Anticommuting sets for eight Majorana fermions with eight couplings

The γᵢ are Hermitian, with γᵢγⱼ + γⱼγᵢ = 2δᵢⱼ, and act on 16 states, of both fermion parities. A string is a Hermitian product such as iγ₁γ₂, and squares to 1. Enclose the lowest eigenvalue E₀ of
  (a) H = −iγ₃γ₄ − 2γ₁γ₂γ₅γ₈ − 2γ₁γ₃γ₆γ₇ + γ₁γ₄γ₇γ₈ + 2γ₂γ₃γ₄γ₅ − γ₂γ₃γ₄γ₈ + 2γ₂γ₃γ₅γ₈ + 2γ₂γ₅γ₇γ₈
  (b) H = iγ₃γ₄ − γ₁γ₂γ₅γ₈ + γ₁γ₃γ₆γ₇ + γ₁γ₄γ₇γ₈ + γ₂γ₃γ₄γ₅ − γ₂γ₃γ₄γ₈ + γ₂γ₃γ₅γ₈ − γ₂γ₅γ₇γ₈

Bounds are rounded outwards (lower ones down, upper ones up). Percentages come from the rounded numbers as printed.

(a) Giving each term its own lowest eigenvalue, E₀ ≥ −13. These terms anticommute:
  iγ₃γ₄ with γ₁γ₃γ₆γ₇, γ₁γ₄γ₇γ₈, γ₂γ₃γ₅γ₈
  γ₁γ₂γ₅γ₈ with γ₁γ₃γ₆γ₇, γ₂γ₃γ₅γ₈, γ₂γ₅γ₇γ₈
  γ₁γ₃γ₆γ₇ with γ₂γ₃γ₄γ₅, γ₂γ₃γ₄γ₈, γ₂γ₃γ₅γ₈, γ₂γ₅γ₇γ₈
  γ₁γ₄γ₇γ₈ with γ₂γ₃γ₄γ₅, γ₂γ₃γ₅γ₈
  γ₂γ₃γ₄γ₅ with γ₂γ₃γ₄γ₈, γ₂γ₃γ₅γ₈
  γ₂γ₃γ₄γ₈ with γ₂γ₃γ₅γ₈
  γ₂γ₃γ₅γ₈ with γ₂γ₅γ₇γ₈
A sum Σ aP of mutually anticommuting strings squares to Σ a², so it is at least −√(Σ a²). Splitting the terms into such groups,
  −iγ₃γ₄ + γ₁γ₄γ₇γ₈ ≥ −√(1 + 1) = −√2
  2γ₂γ₃γ₄γ₅ − γ₂γ₃γ₄γ₈ ≥ −√(4 + 1) = −√5
  −2γ₁γ₃γ₆γ₇ − 2γ₁γ₂γ₅γ₈ + 2γ₂γ₃γ₅γ₈ + 2γ₂γ₅γ₇γ₈ ≥ −√(4 + 4 + 4 + 4) = −4
and E₀ ≥ −4 − √2 − √5 ≥ −7.6503.

Putting a = ⟨P⟩ gives Σ⟨P⟩² ≤ 1 on any such set. These inequalities can be added with weights, even where the sets overlap. The weighted sets
  5 × {γ₁γ₃γ₆γ₇, γ₂γ₃γ₄γ₅, γ₂γ₃γ₄γ₈, γ₂γ₃γ₅γ₈}
  3 × {iγ₃γ₄, γ₁γ₄γ₇γ₈, γ₂γ₃γ₅γ₈}
  1 × {γ₁γ₄γ₇γ₈, γ₂γ₃γ₄γ₅, γ₂γ₃γ₅γ₈}
  7 × {γ₁γ₂γ₅γ₈, γ₁γ₃γ₆γ₇, γ₂γ₃γ₅γ₈, γ₂γ₅γ₇γ₈}
add up to 3⟨iγ₃γ₄⟩² + 7⟨γ₁γ₂γ₅γ₈⟩² + 12⟨γ₁γ₃γ₆γ₇⟩² + 4⟨γ₁γ₄γ₇γ₈⟩² + 6⟨γ₂γ₃γ₄γ₅⟩² + 5⟨γ₂γ₃γ₄γ₈⟩² + 16⟨γ₂γ₃γ₅γ₈⟩² + 7⟨γ₂γ₅γ₇γ₈⟩² ≤ 16. By Cauchy–Schwarz, with each squared coupling divided by its coefficient in that sum,
  ⟨H⟩² ≤ 16·(1/3 + 4/7 + 4/12 + 1/4 + 4/6 + 1/5 + 4/16 + 4/7) = 5336/105,
so E₀ ≥ −7.1288.

For an upper bound, start from the uniform mixture with iγ₃γ₄ = iγ₂γ₅ = iγ₇γ₈ = 1. With c = cos θ and s = sin θ, U = exp(iθG/2) has U†PU = cP + i·sPG if P anticommutes with G. Apply U in turn for
  G = iγ₁γ₇, c₁ = 21/29, s₁ = 20/29
  G = iγ₃γ₇, c₂ = 15/17, s₂ = 8/17
  G = γ₁γ₄γ₆γ₇, c₃ = 24/25, s₃ = 7/25
  G = iγ₅γ₈, c₄ = 12/13, s₄ = −5/13
Only products of the fixed strings have nonzero means in the starting state, so ⟨iγ₃γ₄⟩ = c₂c₃ = 72/85, ⟨γ₁γ₂γ₅γ₈⟩ = s₁c₃ = 96/145, ⟨γ₁γ₃γ₆γ₇⟩ = c₂s₃ = 21/85, ⟨γ₁γ₄γ₇γ₈⟩ = −s₁s₂c₃c₄ = −9216/32045, ⟨γ₂γ₃γ₄γ₅⟩ = −c₂c₃c₄ = −864/1105, ⟨γ₂γ₃γ₄γ₈⟩ = −c₂c₃s₄ = 72/221, ⟨γ₂γ₃γ₅γ₈⟩ = −c₁s₂ = −168/493, ⟨γ₂γ₅γ₇γ₈⟩ = −c₁c₂c₃ = −1512/2465. This gives ⟨H⟩ = −72/85 − 2·(96/145) − 2·(21/85) − 9216/32045 + 2·(−864/1105) − 72/221 + 2·(−168/493) + 2·(−1512/2465) ≤ −6.7508.

Hence −7.1288 ≤ E₀ ≤ −6.7508, a gap of 5.6% of the trial energy's depth below the spectrum's mean (at 0). Numerically (uncertified) E₀ ≈ −6.9185, so the lower bound has 56% of the slack.

(b) Term by term, E₀ ≥ −8. Grouping the terms,
  iγ₃γ₄ + γ₁γ₄γ₇γ₈ ≥ −√(1 + 1) = −√2
  γ₂γ₃γ₄γ₅ + γ₁γ₃γ₆γ₇ − γ₂γ₃γ₄γ₈ + γ₂γ₃γ₅γ₈ ≥ −√(1 + 1 + 1 + 1) = −2
  −γ₁γ₂γ₅γ₈ − γ₂γ₅γ₇γ₈ ≥ −√(1 + 1) = −√2
and E₀ ≥ −2 − 2√2 ≥ −4.8285.

The weighted sets
  1 × {γ₁γ₃γ₆γ₇, γ₂γ₃γ₄γ₅, γ₂γ₃γ₄γ₈, γ₂γ₃γ₅γ₈}
  1 × {iγ₃γ₄, γ₁γ₄γ₇γ₈, γ₂γ₃γ₅γ₈}
  1 × {γ₁γ₂γ₅γ₈, γ₁γ₃γ₆γ₇, γ₂γ₃γ₅γ₈, γ₂γ₅γ₇γ₈}
add up to ⟨iγ₃γ₄⟩² + ⟨γ₁γ₂γ₅γ₈⟩² + 2⟨γ₁γ₃γ₆γ₇⟩² + ⟨γ₁γ₄γ₇γ₈⟩² + ⟨γ₂γ₃γ₄γ₅⟩² + ⟨γ₂γ₃γ₄γ₈⟩² + 3⟨γ₂γ₃γ₅γ₈⟩² + ⟨γ₂γ₅γ₇γ₈⟩² ≤ 3. By Cauchy–Schwarz,
  ⟨H⟩² ≤ 3·(1 + 1 + 1/2 + 1 + 1 + 1 + 1/3 + 1) = 41/2,
so E₀ ≥ −√82/2 ≥ −4.5277.

For an upper bound, start from the uniform mixture with γ₂γ₃γ₄γ₈ = γ₁γ₂γ₅γ₈ = 1, γ₁γ₄γ₇γ₈ = −1. Apply U in turn for
  G = iγ₁γ₇, c₁ = 21/29, s₁ = 20/29
  G = γ₁γ₃γ₇γ₈, c₂ = 21/29, s₂ = 20/29
  G = iγ₅γ₈, c₃ = 15/17, s₃ = 8/17
  G = iγ₁γ₂γ₄γ₆γ₇γ₈, c₄ = 24/25, s₄ = −7/25
Then ⟨iγ₃γ₄⟩ = −s₂c₄ = −96/145, ⟨γ₁γ₂γ₅γ₈⟩ = c₁c₄ = 504/725, ⟨γ₁γ₃γ₆γ₇⟩ = c₃s₄ = −21/85, ⟨γ₁γ₄γ₇γ₈⟩ = −c₂c₃ = −315/493, ⟨γ₂γ₃γ₄γ₅⟩ = −s₃ = −8/17, ⟨γ₂γ₃γ₄γ₈⟩ = c₃c₄ = 72/85, ⟨γ₂γ₃γ₅γ₈⟩ = 0, ⟨γ₂γ₅γ₇γ₈⟩ = s₁c₄ = 96/145. This gives ⟨H⟩ = −96/145 − 504/725 − 21/85 − 315/493 − 8/17 − 72/85 − 96/145 ≤ −4.2229.

Hence −4.5277 ≤ E₀ ≤ −4.2229, a gap of 7.2% of the trial energy's depth below the spectrum's mean (at 0). Numerically E₀ ≈ −4.4098, so the upper bound has 61% of the slack.